# A lower bound from sets of anticommuting Pauli strings: 4 electrons in 3 orbitals of Cr(CO)₆

Cr(CO)₆, octahedral at the metal. Bond lengths in Å: C12–O13 1.15. We keep 4 electrons in 3 localized RHF/6-31G orbitals, and freeze the other 104. Filled in the mean field: 1 = πy(C12–O13), 2 = dyz(Cr). Empty: 3 = πy*(C12–O13). Only the repulsion integrals that round to at least 20 millihartree in size are kept, and the mean field of the others is included in h.

H = Σ h_pq E_pq + ½ Σ (pq|rs) (E_pq E_rs − δ_qr E_ps), where E_pq = a†_p↑ a_q↑ + a†_p↓ a_q↓. It is defined by these rounded integrals, in units of 10 millihartree, with h_pq = h_qp and (pq|rs) = (qp|rs) = (rs|pq). Any others are zero.
h11 = −168, h22 = −127, h33 = −121, h12 = 6, h13 = 3, h23 = 4
(11|11) = 64, (11|22) = 20, (11|33) = 50, (22|22) = 45, (22|33) = 28, (33|33) = 53
(13|13) = 13, (23|23) = 5
(11|13) = −12, (11|23) = −7, (22|13) = 5, (22|23) = 7, (33|12) = −2, (33|13) = 2, (33|23) = −6
(12|13) = −2

Proved bounds are rounded outwards, and the gaps between them come from the printed numbers. Means, estimates and other approximate numbers below are rounded one at a time, so a list of them can miss its exact total in the last digit, and one that shows as zero may just be small. The bounds and gains that are used to compare choices come from unrounded coefficients, so a proof with rounded ones can differ from them. Choices that are combined are tuned again together, so their gains do not simply add.

The aim is to bound the lowest energy E with two up and two down electrons from below, mainly by using which terms of H anticommute.

## Pauli strings

Give each spin orbital a qubit, and write a string as its 3 up qubits, a dot and its 3 down qubits. The Jordan–Wigner mapping turns an occupation into (1 − Z)/2, and a hop a†_p a_q + a†_q a_p into (XZ…ZX + YZ…ZY)/2, running from p to q. With fixed numbers of up and down electrons, exchanging X and Y in a half that has an even number of each, as all of ours do, leaves a string's mean unchanged, and so does exchanging the two halves, in a ground state that is even or odd under reversing all spins. So we may add up the coefficients of such equivalent strings, and later use whichever of them is convenient. Then E is the mean, in that ground state, of
−286.5 + 72.5 ZII·III + 59 IZI·III + 25.5 IIZ·III + 10 ZZI·III + 18.5 ZIZ·III + 16 ZII·ZII + 10 ZII·IZI + 25 ZII·IIZ + 11.5 IZZ·III + 11.25 IZI·IZI + 14 IZI·IIZ + 13.25 IIZ·IIZ + 8 XXI·III + 2 XXZ·III + 2 XXI·IIZ − 5 XIX·III + 6 XZX·III + 12 XZX·ZII − 5 XZX·IZI − 2 XZX·IIZ − 3 IXX·III + 5 ZXX·III + 7 IXX·ZII − 7 IXX·IZI + 6 IXX·IIZ − 4 XXI·XZX + 13 XZX·XZX + 5 IXX·IXX

Each string P has P² = 1, so 1 ± P = (1 ± P)²/2 is a square. Bounding every string by itself gives E ≥ −286.5 − 378.5 = −665.

## A trial state

H is small enough to diagonalize numerically, so we use the ground state and its energy to choose a short trial state, allowing up to nine configurations and 36 determinants in all. For an upper bound, mix these configurations, where |220⟩ means a†_1↑ a†_1↓ a†_2↑ a†_2↓ acting on the vacuum, and so on:
φ1 = |220⟩
φ2 = |022⟩
φ3 = |202⟩
The determinant |220⟩ has the energy −2·168 − 2·127 + 64 + 45 + 4·20 = −401. By the Slater–Condon rules, the lower triangle of ⟨φi|H + 401|φj⟩ is
φ1: 0
φ2: 13, 105
φ3: 5, 0, 114
Take ψ = 50 φ1 − 6 φ2 − 2 φ3. Then ⟨ψ|H + 401|ψ⟩ = −4564 and ⟨ψ|ψ⟩ = 2540, so E ≤ −401 − 4564/2540 ≤ −402.79.

## Using the numbers of electrons

A term c P wastes |c| + c ⟨P⟩, which we work out, like the later slacks and sums of squares, from unrounded means. In ψ, the strings with only Z waste about 173.7, and the others waste 88.5. But the numbers of electrons are fixed, so
M↑ = 1 + ZII·III + IZI·III + IIZ·III
is zero. So we can add ½ (M B + B M) for any B, which is the product M B without the pairs of strings that anticommute. Each string in B adds its coefficient to all its products with a single Z, so it can reduce several of them at once. We can also subtract a product (1 ± P)(1 ± P′) of commuting strings, which is a square, and wastes little if one factor nearly vanishes in ψ. We let B have a constant, each single Z and each hop with a nonzero (pq|rr), and allow every product in which P and P′ are single Z, or are ZZ that share a Z. We expect good multiples to cancel the strings whose signs are wrong for ψ, and to leave large ones with the right sign, as the next step will need those. To find the multiples, we don't use ψ, but look ahead, and tune them for a high bound together with sets of anticommuting strings of any size, with a small penalty on the products. We keep those multiples throughout, though others may suit single strings or pairs better. With multiples that were tuned numerically, together with anticommuting sets, adding
M↑ (−38.75 − 5.25 ZII·III − 7.25 IZI·III − 4.25 IIZ·III − 16 III·ZII − 11.25 III·IZI − 2 XXI·III − 1.5 III·XZX)
and subtracting
1.75(1 + IZI·III)(1 − III·IIZ) + 4.25(1 − IIZ·III)(1 − III·IIZ) + 9(1 + ZIZ·III)(1 + ZII·IIZ)
leaves the constant −357 and these strings.

| string | coefficient | mean in ψ |
| --- | --- | --- |
| ZII·III | 12.5 | −0.97 |
| IIZ·III | −7.25 | 0.97 |
| ZZI·III | −2.5 | 0.97 |
| ZII·IZI | −17.25 | 0.97 |
| IZI·IIZ | 4.5 | −0.97 |
| XXI·III | 6 | 0.00 |
| XXI·IIZ | 2 | 0.00 |
| XIX·III | −5 | 0.00 |
| XZX·III | 4.5 | 0.00 |
| XZX·ZII | 10.5 | 0.00 |
| XZX·IZI | −6.5 | 0.00 |
| XZX·IIZ | −3.5 | 0.00 |
| IXX·III | −3 | 0.00 |
| ZXX·III | 5 | 0.00 |
| IXX·ZII | 7 | 0.00 |
| IXX·IZI | −7 | 0.00 |
| IXX·IIZ | 6 | 0.00 |
| XXI·XZX | −4 | 0.00 |
| XZX·XZX | 13 | −0.24 |
| IXX·IXX | 5 | −0.08 |

The products waste about 0.3. Now the strings with only Z waste about 1.3 and the others 84.5, and bounding each by itself gives E ≥ −357 − 132 = −489.

## Pairs of anticommuting strings

Two strings anticommute when the number of places at which they have different letters, neither of them I, is odd. If all the strings in A = Σ c P anticommute with each other, their cross terms cancel and A² = Σ c². So for any r ≥ √(Σ c²), r + A ≥ (r + A)²/2r ≥ 0, and the whole set costs r in place of Σ |c|. We take r to be that root, rounded up. A small term x that joins a large term z then adds only about x²/2z. So we expect a string whose mean is small to do best with a partner that is large and already has the right sign. A large string can be divided among several sets, and it is best divided in proportion to the sizes of its partners.

Searching numerically through the 154 inequivalent pairs for the best bound, and then dropping any that add little, gives these.

| set | r | slack in ψ |
| --- | --- | --- |
| 12.5 ZII·III + 10.5 XZX·ZII | 16.33 | 4.18 |
| 6 XXI·III − 6.5 XZX·IZI | 8.85 | 8.85 |
| −5 XIX·III + 5 ZXX·III | 7.08 | 7.08 |
| −7.25 IIZ·III + 5.7 IYY·ZII | 9.23 | 2.21 |
| −3.5 XZX·IIZ + 4.4 IXX·IIZ | 5.63 | 5.63 |
| 1.6 IYY·IIZ + 1.3 ZII·IXX | 2.07 | 2.07 |
| 4.5 IZI·IIZ − 4.2 IZI·IXX | 6.16 | 1.79 |
| −3 IYY·III − 2.8 IZI·IXX | 4.11 | 4.11 |
| 4.5 XZX·III − 4 XXI·XZX | 6.03 | 6.03 |
| −14.25 ZII·IZI + 13 XZX·YZY | 19.29 | 2.42 |
| −2.5 ZZI·III + 2.3 IYY·IXX | 3.4 | 0.80 |
| −3 ZII·IZI + 2.7 IYY·IXX | 4.04 | 0.92 |

That leaves, outside any set,
2 XXI·IIZ
whose sizes add up to 2, with a slack of about 2.00 in ψ.
Hence E ≥ −357 − 16.33 − 8.85 − 7.08 − 9.23 − 5.63 − 2.07 − 6.16 − 4.11 − 6.03 − 19.29 − 3.4 − 4.04 − 2 = −451.22.

## Larger sets

The same square shows that the means of anticommuting strings obey the uncertainty relation Σ ⟨P⟩² ≤ 1. The bound above, with its best shares, would be reached if each string had the mean −c/r of its set, or ±1 outside any set. A larger set can help only if those means break the relation. Repeat the numerical search, with sets of any size. Its result includes seven larger sets. The table has the three with the largest r, and for comparison four random sets, cut to their three largest strings. The last column is what each would add alone to the pairs' bound (computed, not proved).

| source | strings | means that reach the bound | their sum of squares | the same sum in ψ | gain |
| --- | --- | --- | --- | --- | --- |
| the search | ZII·III, XXI·III, XZX·ZII, XZX·XXI, XZX·XZX | −0.77, −0.68, −0.64, 0.66, −0.67 | 2.36 | 1.00 | 5.5 |
| the search | IIZ·III, XZX·ZII, IXX·IIZ, XZX·XXI, YZY·XZX, IXX·IXX | 0.78, −0.64, −0.78, 0.66, −0.67, −0.67 | 2.99 | 1.00 | 4.0 |
| the search | IZI·IIZ, XXI·III, IYY·III, IZI·XZX, IZI·IXX | −0.73, −0.68, 0.73, 0.73, 0.68 | 2.53 | 0.94 | 6.6 |
| random | ZII·IZI, IIZ·IXX, IXX·IYY | 0.74, −0.78, −0.67 | 1.61 | 0.94 | 1.5 |
| random | ZII·IZI, III·ZXX, YZY·YZY | 0.74, −0.71, −0.67 | 1.50 | 0.99 | 1.6 |
| random | XZX·IZI, ZII·XZX, IZI·IXX | 0.73, −0.64, 0.68 | 1.42 | 0.00 | 0.3 |
| random | ZII·XZX, IIZ·IXX, IXX·IXX | −0.64, −0.78, −0.67 | 1.48 | 0.01 | 0.7 |

In full, that search gives these sets.

| set | r | slack in ψ |
| --- | --- | --- |
| −5.6 ZII·IZI + 1.2 XXI·III − 5 YIY·III + 3.7 ZII·IXX | 8.46 | 3.04 |
| −5.1 ZII·IZI + 1.1 XXI·III + 4.5 XZX·III + 3.3 ZII·IXX | 7.64 | 2.70 |
| 4.5 IZI·IIZ + 1.5 XXI·III − 3 IYY·III − 4.8 IZI·XZX − 7 IZI·IXX | 10.18 | 5.81 |
| 12.5 ZII·III + 2.2 XXI·III + 6 XZX·ZII − 1.5 XZX·XXI + 5.4 XZX·XZX | 15.12 | 1.70 |
| −6.55 ZII·IZI + 2 XXI·IIZ − 3.5 XZX·IIZ + 5 III·ZXX − YYI·YZY + 3.6 YZY·YZY | 9.91 | 2.72 |
| −7.25 IIZ·III + 4.5 XZX·ZII + 4.5 IXX·IIZ − 1.1 XZX·XXI + 4 YZY·XZX + 3.8 IXX·IXX | 11.17 | 2.90 |
| −2.5 ZZI·III − 1.7 XZX·IZI + 1.5 IXX·IIZ − 0.4 XZX·XXI + 1.2 IYY·IYY | 3.61 | 1.09 |

Hence E ≥ −357 − 8.46 − 7.64 − 10.18 − 15.12 − 9.91 − 11.17 − 3.61 = −423.09.

## Result

So −423.09 ≤ E ≤ −402.79 is proved for this Hamiltonian. The window is 20.30 wide (about 203 millihartree). Diagonalizing in floating point gives E ≈ −402.85, which isn't part of the proof.

# The same method for one Cr–C π bond and one lone pair of Cr(CO)₆ with its C12–O13 bond stretched to 1.60 Å

Cr(CO)₆, octahedral at the metal, with its C12–O13 bond stretched from 1.15 to 1.60 Å. Bond lengths in Å: Cr–C12 1.89. We keep 4 electrons in 3 localized RHF/6-31G orbitals, and freeze the other 104. Filled in the mean field: 1 = p(O13), 2 = π(Cr–C12). Empty: 3 = π*(Cr–C12). Only the repulsion integrals that round to at least 20 millihartree in size are kept, and the mean field of the others is included in h.

H = Σ h_pq E_pq + ½ Σ (pq|rs) (E_pq E_rs − δ_qr E_ps), where E_pq = a†_p↑ a_q↑ + a†_p↓ a_q↓. It is defined by these rounded integrals, in units of 10 millihartree, with h_pq = h_qp and (pq|rs) = (qp|rs) = (rs|pq). Any others are zero.
h11 = −149, h22 = −121, h33 = −113, h12 = −4, h13 = −7, h23 = 4
(11|11) = 66, (11|22) = 18, (11|33) = 35, (22|22) = 42, (22|33) = 32, (33|33) = 50
(13|13) = 8, (23|23) = 8
(11|13) = 14, (11|23) = −6, (22|13) = −5, (22|23) = 7, (33|12) = 2, (33|13) = −5, (33|23) = −7
(12|23) = −2

The aim is to bound the lowest energy E with two up and two down electrons from below, mainly by using which terms of H anticommute.

## Pauli strings

Give each spin orbital a qubit, and write a string as its 3 up qubits, a dot and its 3 down qubits. With fixed numbers of up and down electrons, exchanging X and Y in a half that has an even number of each, as all of ours do, leaves a string's mean unchanged, and so does exchanging the two halves, in a ground state that is even or odd under reversing all spins. So we may add up the coefficients of such equivalent strings, and later use whichever of them is convenient. Then E is the mean, in that ground state, of
−266.5 + 67 ZII·III + 54 IZI·III + 29 IIZ·III + 9 ZZI·III + 13.5 ZIZ·III + 16.5 ZII·ZII + 9 ZII·IZI + 17.5 ZII·IIZ + 12 IZZ·III + 10.5 IZI·IZI + 16 IZI·IIZ + 12.5 IIZ·IIZ − 4 XXI·III − 2 XXZ·III − 2 XXI·IIZ + 3 XIX·III − 13 XZX·III − 14 XZX·ZII + 5 XZX·IZI + 5 XZX·IIZ − 4 IXX·III + 6 ZXX·III + 6 IXX·ZII − 7 IXX·IZI + 7 IXX·IIZ − 4 XXI·IXX + 8 XZX·XZX + 8 IXX·IXX

Bounding every string by itself gives E ≥ −266.5 − 364.5 = −631.

## A trial state

H is small enough to diagonalize numerically, so we use the ground state and its energy to choose a short trial state, allowing up to nine configurations and 36 determinants in all. For an upper bound, mix these configurations, where |220⟩ means a†_1↑ a†_1↓ a†_2↑ a†_2↓ acting on the vacuum, and so on:
φ1 = |220⟩
φ2 = |202⟩
φ3 = |022⟩
The determinant |220⟩ has the energy −2·149 − 2·121 + 66 + 42 + 4·18 = −360. By the Slater–Condon rules, the lower triangle of ⟨φi|H + 360|φj⟩ is
φ1: 0
φ2: 8, 76
φ3: 8, 0, 96
Take ψ = 10 φ1 − φ2 − φ3. Then ⟨ψ|H + 360|ψ⟩ = −148 and ⟨ψ|ψ⟩ = 102, so E ≤ −360 − 148/102 ≤ −361.45.

## Using the numbers of electrons

A term c P wastes |c| + c ⟨P⟩, which we work out, like the later slacks and sums of squares, from unrounded means. In ψ, the strings with only Z waste about 174.7, and the others waste 94.9. But the numbers of electrons are fixed, so
M↑ = 1 + ZII·III + IZI·III + IIZ·III
is zero. So we can add ½ (M B + B M) for any B, which is the product M B without the pairs of strings that anticommute. With multiples that were tuned numerically, together with anticommuting sets, adding
M↑ (−42.25 − 7.75 ZII·III − 1.25 IZI·III − 5.75 IIZ·III − 16.5 III·ZII − 10.5 III·IZI − III·IIZ + 2 XXI·III + 4.75 III·XZX + 0.75 III·IXX)
and subtracting
10(1 − IIZ·III)(1 − III·IIZ) + 4.5(1 + IZZ·III)(1 + IZI·IIZ)
leaves the constant −338 and these strings.

| string | coefficient | mean in ψ |
| --- | --- | --- |
| ZII·III | 0.5 | −0.98 |
| ZII·IZI | −18 | 0.96 |
| IZZ·III | 0.5 | −0.98 |
| IIZ·IIZ | −3 | 1.00 |
| XXI·III | −2 | 0.00 |
| XXI·IIZ | −2 | 0.00 |
| XIX·III | 3 | 0.00 |
| XZX·III | −8.25 | 0.00 |
| XZX·ZII | −9.25 | 0.00 |
| XZX·IZI | 9.75 | 0.00 |
| XZX·IIZ | 9.75 | 0.00 |
| IXX·III | −3.25 | 0.00 |
| ZXX·III | 6 | 0.00 |
| IXX·ZII | 6.75 | 0.00 |
| IXX·IZI | −6.25 | 0.00 |
| IXX·IIZ | 7.75 | 0.00 |
| XXI·IXX | −4 | 0.00 |
| XZX·XZX | 8 | −0.20 |
| IXX·IXX | 8 | −0.20 |

The products waste about 1.0. Now the strings with only Z waste about 0.7 and the others 90.9, and bounding each by itself gives E ≥ −338 − 116 = −454.

## Pairs of anticommuting strings

Searching numerically through the 135 inequivalent pairs for the best bound, and then dropping any that add little, gives these.

| set | r | slack in ψ |
| --- | --- | --- |
| −5.7 ZII·IZI + 5.35 XZX·IIZ | 7.82 | 2.34 |
| −3.1 XZX·III − 3.25 IXX·III | 4.5 | 4.50 |
| −3.65 XZX·III + 3.9 ZYY·III | 5.35 | 5.35 |
| −1.5 XZX·III − 1.6 IXX·IZI | 2.2 | 2.20 |
| −4.4 XZX·ZII − 4.65 IXX·IZI | 6.41 | 6.41 |
| −4.85 XZX·ZII + 5.15 IZI·XZX | 7.08 | 7.08 |
| 4.6 XZX·IZI + 4.4 IIZ·XZX | 6.37 | 6.37 |
| −7.1 ZII·IZI + 6.75 ZII·IXX | 9.8 | 2.98 |
| −5.2 ZII·IZI + 4.95 IIZ·IXX | 7.18 | 2.18 |
| 3 YIY·III + 2.8 IIZ·IXX | 4.11 | 4.11 |
| −2 XXI·IIZ + 2.1 III·ZXX | 2.9 | 2.90 |
| −3 IIZ·IIZ − 3 IYY·XXI | 4.25 | 1.25 |
| −0.5 YYI·IXX − 0.5 IYY·YYI | 0.71 | 0.71 |
| 8 XZX·XZX + 8 IYY·IXX | 11.32 | 8.18 |

That leaves, outside any set,
0.5 ZII·III + 0.5 IZZ·III − 2 XXI·III
whose sizes add up to 3, with a slack of about 2.02 in ψ.
Hence E ≥ −338 − 7.82 − 4.5 − 5.35 − 2.2 − 6.41 − 7.08 − 6.37 − 9.8 − 7.18 − 4.11 − 2.9 − 4.25 − 0.71 − 11.32 − 3 = −421.

## Larger sets

Repeat the numerical search, with sets of any size. Its result includes five larger sets. The table has the three with the largest r, and for comparison four random sets, cut to their three largest strings. The last column is what each would add alone to the pairs' bound (computed, not proved).

| source | strings | means that reach the bound | their sum of squares | the same sum in ψ | gain |
| --- | --- | --- | --- | --- | --- |
| the search | ZII·IZI, XXI·III, XZX·ZII, ZII·IXX, XZX·YZY, IYY·YYI | 0.73, 1.00, 0.69, −0.69, −0.71, 0.71 | 3.47 | 0.96 | 8.4 |
| the search | ZII·IZI, XZX·III, IIZ·XXI, IIZ·IYY, IXX·YYI, IXX·IXX | 0.73, 0.69, 0.69, −0.69, 0.71, −0.71 | 2.94 | 0.96 | 5.7 |
| the search | IIZ·IIZ, XZX·IZI, ZYY·III, IIZ·XZX, IZI·IXX, YYI·IXX | 0.71, −0.73, −0.73, −0.69, 0.73, 0.71 | 3.06 | 1.00 | 7.3 |
| random | ZII·IZI, XZX·ZII, XZX·XZX | 0.73, 0.69, −0.71 | 1.50 | 0.96 | 1.5 |
| random | XZX·ZII, IXX·IIZ, ZII·IXX | 0.69, −0.69, −0.69 | 1.42 | 0.00 | 0.6 |
| random | XZX·ZII, IIZ·IXX, XZX·YZY | 0.69, −0.69, −0.71 | 1.44 | 0.04 | 0.7 |
| random | IYY·IZI, YYI·IXX, IXX·IXX | 0.73, 0.71, −0.71 | 1.53 | 0.04 | 0.7 |

In full, that search gives these sets.

| set | r | slack in ψ |
| --- | --- | --- |
| −0.7 IIZ·IIZ + 3 XIX·III + 2.1 ZXX·III + 2.2 IIZ·XZX + 1.8 IIZ·IXX | 4.69 | 3.99 |
| −1.1 IIZ·IIZ + 4.5 XZX·IZI − 3.25 IXX·III + 3.4 IIZ·XZX − 2.9 IZI·IXX − 0.6 YYI·IXX | 7.24 | 6.14 |
| −1.2 IIZ·IIZ + 5.25 XZX·IZI + 3.9 ZYY·III + 4.15 IIZ·XZX − 3.35 IZI·IXX − 0.7 YYI·IXX | 8.56 | 7.36 |
| −9.3 ZII·IZI − 2 XXI·III − 9.25 XZX·ZII + 6.75 ZII·IXX + 8 XZX·YZY − 1.4 IYY·YYI | 16.96 | 6.46 |
| −8.7 ZII·IZI − 8.25 XZX·III − 2 IIZ·XXI + 5.95 IIZ·IYY − 1.3 IXX·YYI + 8 IXX·IXX | 15.78 | 5.85 |

That leaves, outside any set,
0.5 ZII·III + 0.5 IZZ·III
whose sizes add up to 1, with a slack of about 0.02 in ψ.
Hence E ≥ −338 − 4.69 − 7.24 − 8.56 − 16.96 − 15.78 − 1 = −392.23.

## Result

So −392.23 ≤ E ≤ −361.45 is proved for this Hamiltonian. The window is 30.78 wide (about 308 millihartree). Diagonalizing in floating point gives E ≈ −361.51, which isn't part of the proof.

# The same method for one Cr–C π bond and one lone pair of Cr(CO)₆ with its C12–O13 bond stretched to 2.75 Å

Cr(CO)₆, octahedral at the metal, with its C12–O13 bond stretched from 1.15 to 2.75 Å. Bond lengths in Å: Cr–C12 1.89. We keep 4 electrons in 3 localized RHF/6-31G orbitals, and freeze the other 104. Filled in the mean field: 1 = p(O13), 2 = π(Cr–C12). Empty: 3 = π*(Cr–C12). Only the repulsion integrals that round to at least 20 millihartree in size are kept, and the mean field of the others is included in h.

H = Σ h_pq E_pq + ½ Σ (pq|rs) (E_pq E_rs − δ_qr E_ps), where E_pq = a†_p↑ a_q↑ + a†_p↓ a_q↓. It is defined by these rounded integrals, in units of 10 millihartree, with h_pq = h_qp and (pq|rs) = (qp|rs) = (rs|pq). Any others are zero.
h11 = −158, h22 = −106, h33 = −83, h23 = −1
(11|11) = 80, (11|22) = 12, (11|33) = 17, (22|22) = 40, (22|33) = 33, (33|33) = 53
(23|23) = 8
(11|23) = −3, (22|23) = 6, (33|23) = −8

The aim is to bound the lowest energy E with two up and two down electrons from below, mainly by using which terms of H anticommute.

## Pauli strings

Give each spin orbital a qubit, and write a string as its 3 up qubits, a dot and its 3 down qubits. With fixed numbers of up and down electrons, exchanging X and Y in a half that has an even number of each, as all of ours do, leaves a string's mean unchanged, and so does exchanging the two halves, in a ground state that is even or odd under reversing all spins. So we may add up the coefficients of such equivalent strings, and later use whichever of them is convenient. Then E is the mean, in that ground state, of
−245.75 + 89 ZII·III + 45 IZI·III + 10.5 IIZ·III + 6 ZZI·III + 8.5 ZIZ·III + 20 ZII·ZII + 6 ZII·IZI + 8.5 ZII·IIZ + 12.5 IZZ·III + 10 IZI·IZI + 16.5 IZI·IIZ + 13.25 IIZ·IIZ − 10 IXX·III + 3 ZXX·III + 3 IXX·ZII − 6 IXX·IZI + 8 IXX·IIZ + 8 IXX·IXX

Bounding every string by itself gives E ≥ −245.75 − 283.75 = −529.5.

## A trial state

H is small enough to diagonalize numerically, so we use the ground state and its energy to choose a short trial state, allowing up to nine configurations and 36 determinants in all. For an upper bound, mix these configurations, where |220⟩ means a†_1↑ a†_1↓ a†_2↑ a†_2↓ acting on the vacuum, and so on:
φ1 = |220⟩
φ2 = |202⟩
The determinant |220⟩ has the energy −2·158 − 2·106 + 80 + 40 + 4·12 = −360. By the Slater–Condon rules, the lower triangle of ⟨φi|H + 360|φj⟩ is
φ1: 0
φ2: 8, 79
Take ψ = 10 φ1 − φ2. Then ⟨ψ|H + 360|ψ⟩ = −81 and ⟨ψ|ψ⟩ = 101, so E ≤ −360 − 81/101 ≤ −360.80.

## Using the numbers of electrons

A term c P wastes |c| + c ⟨P⟩, which we work out, like the later slacks and sums of squares, from unrounded means. In ψ, the strings with only Z waste about 132.3, and the others waste 36.4. But the numbers of electrons are fixed, so
M↑ = 1 + ZII·III + IZI·III + IIZ·III
is zero. So we can add ½ (M B + B M) for any B, which is the product M B without the pairs of strings that anticommute. With multiples that were tuned numerically, together with anticommuting sets, adding
M↑ (−18.75 − 2.5 ZII·III − 3.5 IZI·III − 6 IIZ·III − 4.5 III·ZII − 12.5 III·IZI − 4 III·IIZ)
and subtracting
15.5(1 + ZII·III)(1 + III·ZII) + 9.25(1 − IIZ·III)(1 − III·IIZ)
leaves the constant −301.25 and these strings.

| string | coefficient | mean in ψ |
| --- | --- | --- |
| ZII·III | 32.25 | −1.00 |
| IZI·III | 10.25 | −0.98 |
| IIZ·III | 0.25 | 0.98 |
| ZII·IZI | −11 | 0.98 |
| IZZ·III | 3 | −1.00 |
| IZI·IZI | −2.5 | 1.00 |
| IXX·III | −10 | 0.00 |
| ZXX·III | 3 | 0.00 |
| IXX·ZII | 3 | 0.00 |
| IXX·IZI | −6 | 0.00 |
| IXX·IIZ | 8 | 0.00 |
| IXX·IXX | 8 | −0.20 |

The products waste about 0.4. Now the strings with only Z waste about 0.9 and the others 36.4, and bounding each by itself gives E ≥ −301.25 − 97.25 = −398.5.

## Pairs of anticommuting strings

Searching numerically through the 31 inequivalent pairs for the best bound, and then dropping any that add little, gives these.

| set | r | slack in ψ |
| --- | --- | --- |
| 10.25 IZI·III − 10 IXX·III | 14.33 | 4.28 |
| −4.7 ZII·IZI − 6 IZI·IXX | 7.63 | 3.02 |
| −2.5 IZI·IZI + 2.4 IIZ·IXX | 3.47 | 0.97 |
| 3 ZXX·III + 2.8 IIZ·IXX | 4.11 | 4.11 |
| 3 IXX·ZII + 2.8 IIZ·IXX | 4.11 | 4.11 |
| −6.3 ZII·IZI + 8 IXX·IXX | 10.19 | 2.43 |

That leaves, outside any set,
32.25 ZII·III + 0.25 IIZ·III + 3 IZZ·III
whose sizes add up to 35.5, with a slack of about 0.50 in ψ.
Hence E ≥ −301.25 − 14.33 − 7.63 − 3.47 − 4.11 − 4.11 − 10.19 − 35.5 = −380.59.

## Larger sets

Repeat the numerical search, with sets of any size. Its result includes three larger sets. The table has those, and for comparison four random sets, cut to their three largest strings. The last column is what each would add alone to the pairs' bound (computed, not proved).

| source | strings | means that reach the bound | their sum of squares | the same sum in ψ | gain |
| --- | --- | --- | --- | --- | --- |
| the search | ZII·IZI, IZI·IXX, IXX·IXX | 0.62, 0.79, −0.79 | 1.62 | 1.00 | 2.9 |
| the search | ZII·IZI, IIZ·IXX, IXX·IXX | 0.62, −0.69, −0.79 | 1.47 | 1.00 | 1.5 |
| the search | IZI·IZI, IXX·ZII, IIZ·IXX | 0.73, −0.73, −0.69 | 1.53 | 1.00 | 1.1 |
| random | IZI·III, IXX·IIZ, IXX·IXX | −0.72, −0.69, −0.79 | 1.60 | 1.00 | 0.9 |
| random | IIZ·III, IXX·IZI, IXX·IXX | −1.00, 0.79, −0.79 | 2.24 | 1.00 | 0.4 |
| random | IZI·IZI, IXX·III, IIZ·IXX | 0.73, 0.70, −0.69 | 1.49 | 1.00 | 0.9 |
| random | IZI·IZI, IXX·ZII, IZI·IXX | 0.73, −0.73, 0.79 | 1.68 | 1.00 | 0.6 |

In full, that search gives these sets.

| set | r | slack in ψ |
| --- | --- | --- |
| 7.85 IZI·III − 10 IXX·III | 12.72 | 5.03 |
| 2.4 IZI·III + 3 ZXX·III | 3.85 | 1.50 |
| −2.5 IZI·IZI + 3 IXX·ZII + 3.1 IIZ·IXX | 4.99 | 2.49 |
| −6.1 ZII·IZI − 6 IZI·IXX + 4.4 IXX·IXX | 9.63 | 2.78 |
| −4.9 ZII·IZI + 4.9 IIZ·IXX + 3.6 IXX·IXX | 7.81 | 2.29 |

That leaves, outside any set,
32.25 ZII·III + 0.25 IIZ·III + 3 IZZ·III
whose sizes add up to 35.5, with a slack of about 0.50 in ψ.
Hence E ≥ −301.25 − 12.72 − 3.85 − 4.99 − 9.63 − 7.81 − 35.5 = −375.75.

## Result

So −375.75 ≤ E ≤ −360.80 is proved for this Hamiltonian. The window is 14.95 wide (about 150 millihartree). Diagonalizing in floating point gives E ≈ −360.82, which isn't part of the proof.